Cutting an acyclic C₁₄H₁₆ hydrocarbon into fragments: lower bounds in the Hubbard model

The molecule is C₁₄H₁₆, with the SMILES C=CC(C=C)=CC(=C)C=C(C=C)C=C. Its 14 carbons, numbered in that order, have one π orbital each, and the 13 bonds are 1–2–3–4–5, 6–7–8, 9–10–11–12, 13–14, 3–6, 7–9 and 10–13. The Hamiltonian is H = −t Σ hᵢⱼ + U Σ nᵢ↑nᵢ↓, where hᵢⱼ = Σσ (c†ᵢσ cⱼσ + h.c.) hops along a bond. Here t = 1 and U = 3, so energies are in units of t.

We bound E₀, the lowest energy of this finite lattice model with 14 π electrons, using interacting pieces of at most five atoms.

Bounds are rounded outwards (lower ones down, upper ones up), unless marked “about”. Gaps and percentages come from the printed numbers.

From above, the best determinant found, which breaks spin symmetry with |n↑ − n↓| up to 0.82, gives −7.627 and a matrix-product state of bond dimension 200 gives E₀ ≤ −9.110, with a hopping energy of −14.3. For a lower bound, put xᵢ = nᵢ − 1 and qᵢ = xᵢ²/2. Since Σxᵢ = 0, the on-site terms equal 3Σqᵢ. If H is cut into pieces, E₀ is at least the sum of their lowest eigenvalues, each taken over all electron numbers N and spins S (Anderson's bound).

Start with the stars (an atom and its neighbours). A piece that lies inside a larger one is dropped. Each term is shared equally among those of the nine pieces that contain it. Like pieces share a row.

piece | how many | N, S | energy ≥
−h₁₂ − (1/2)h₂₃ + 3q₁ + (3/2)q₂ + (3/4)q₃ | 4 | 3, 1/2 | −1.35085
−(1/2)(h₂₃ + h₃₄ + h₃₆) + (3/2)(q₂ + q₄) + (3/4)q₃ + q₆ | 2 | 4, 1 | −1.13570
−(1/2)(h₃₆ + h₆₇) + (3/4)q₃ + q₆ + q₇ | 2 | 3, 1/2 | −0.93882
−(1/2)(h₆₇ + h₇₉) − h₇₈ + q₆ + q₇ + q₉ + 3q₈ | 1 | 4, 1 | −1.60346

So E₀ ≥ −4×1.35085 − 2×1.13570 − 2×0.93882 − 1.60346 = −11.15590. The pieces' ground states disagree: ⟨h₆₇⟩ is 0.79 in {6, 7, 8, 9} but 1.25 in {3, 6, 7} (the symmetry-averaged trial state has 0.79), and ⟨q₃⟩ is 0.056 in {1, 2, 3} but 0.185 in {2, 3, 4, 6} (the trial state has 0.150). Moving a little of a term to the piece where it contributes the higher energy raises the sum.

The next table tunes the shares, then adds a free-electron piece that spans the whole graph (its minimum is −Σ|one-electron levels|), and then lets overlapping pieces trade terms Sᵢ·Sⱼ, xᵢxⱼ and longer hops that cancel in the sum.

pieces | how many | atoms in each | equal | tuned | free piece | trades | gap/hopping energy | seconds
bonds | 13 | 2 | −17.678 | −17.541 | −13.323 | −13.323 | 29% | 0.9
stars | 9 | 3–4 | −11.156 | −9.942 | −9.942 | −9.891 | 5.5% | 2.5
connected triples | 15 | 3 | −12.318 | −10.957 | −10.750 | −10.686 | 11% | 2.0
connected sets of four | 19 | 4 | −12.204 | −9.942 | −9.942 | −9.751 | 4.5% | 4.9
bonds with all their neighbours | 8 | 5 | −11.347 | −9.683 | −9.683 | −9.505 | 2.8% | 6.5

For the bonds with all their neighbours, the three steps remove 74%, 0% and 8% of the equal shares' gap. Without the free piece, the tuned bonds do worse than simply dropping U, which gives about −16.82.

Here is a whole certificate on the bonds with all their neighbours, with the shares from the column “trades” rounded. Copies are images under the symmetries of H. A piece's slack is its mean in the symmetry-averaged trial state less its bound.

piece | copies | N, S | energy ≥ | slack
−h₁₂ − 0.6h₂₃ − 0.11h₃₄ − 0.13h₃₆ + 3q₁ + 2.91q₂ + 0.88q₃ + 0.07q₄ + 0.17q₆ + 0.06x₂x₃ + 0.15x₂x₆ − 0.05x₃x₄ − 0.11x₄x₆ − 0.06S₂·S₃ − 0.02S₂·S₄ − 0.11S₂·S₆ − 0.07S₃·S₄ − 0.13S₃·S₆ + 0.04S₄·S₆ | 4 | 5, 1/2 | −1.305 | 0.033
−0.26(h₂₃ + h₃₄ + h₆₇) − 0.06(h₂₇ + h₄₇) − 0.46h₃₆ + 0.02(q₂ + q₄) + 1.3q₃ + 1.31q₆ − 0.01q₇ − 0.01(x₂x₃ + x₃x₄ + x₃x₇) − 0.04(x₂x₆ + x₄x₆) + 0.22x₃x₆ − 0.16x₆x₇ + 0.13(S₂·S₃ + S₃·S₄) + 0.04S₂·S₄ + 0.07(S₂·S₆ + S₄·S₆) + 0.4S₃·S₆ − 0.06S₃·S₇ − 0.16S₆·S₇ | 2 | 5, 1/2 | −0.999 | 0.040
−0.26h₃₆ − 0.03h₃₈ − 0.05h₃₉ − 0.39h₆₇ − 0.45h₇₈ − 0.29h₇₉ − 0.06q₃ + 1.34q₆ + 1.51q₇ + 1.5q₈ + 0.01q₉ − 0.22x₃x₆ + 0.01x₃x₇ + 0.27x₆x₇ + 0.16x₆x₈ − 0.11x₇x₉ − 0.16x₈x₉ − 0.14S₃·S₆ + 0.06S₃·S₇ + 0.07S₆·S₇ − 0.11S₆·S₈ + 0.09S₇·S₉ + 0.11S₈·S₉ | 2 | 4, 1 or 6, 1 | −0.888 | 0.047
−0.03(h₂₃ + h₃₄ + h₁₀,₁₁ + h₁₀,₁₃) + 0.06(h₂₇ + h₄₇ + h₇,₁₁ + h₇,₁₃) − 0.02(h₃₆ + h₉,₁₀) + 0.03(h₃₈ + h₈,₁₀) + 0.05(h₃₉ + h₆,₁₀) − 0.06(h₆₇ + h₇₉) − 0.1h₇₈ | 1 | free | −0.555 | 0.133

So E₀ ≥ −4×1.305 − 2×0.999 − 2×0.888 − 0.555 = −9.549. The slacks of all copies add up to 0.439, which is this certificate's gap, and 30% of that lies in the free piece. The best entry in the table of all the cuts gives −9.505 ≤ E₀ ≤ −9.110.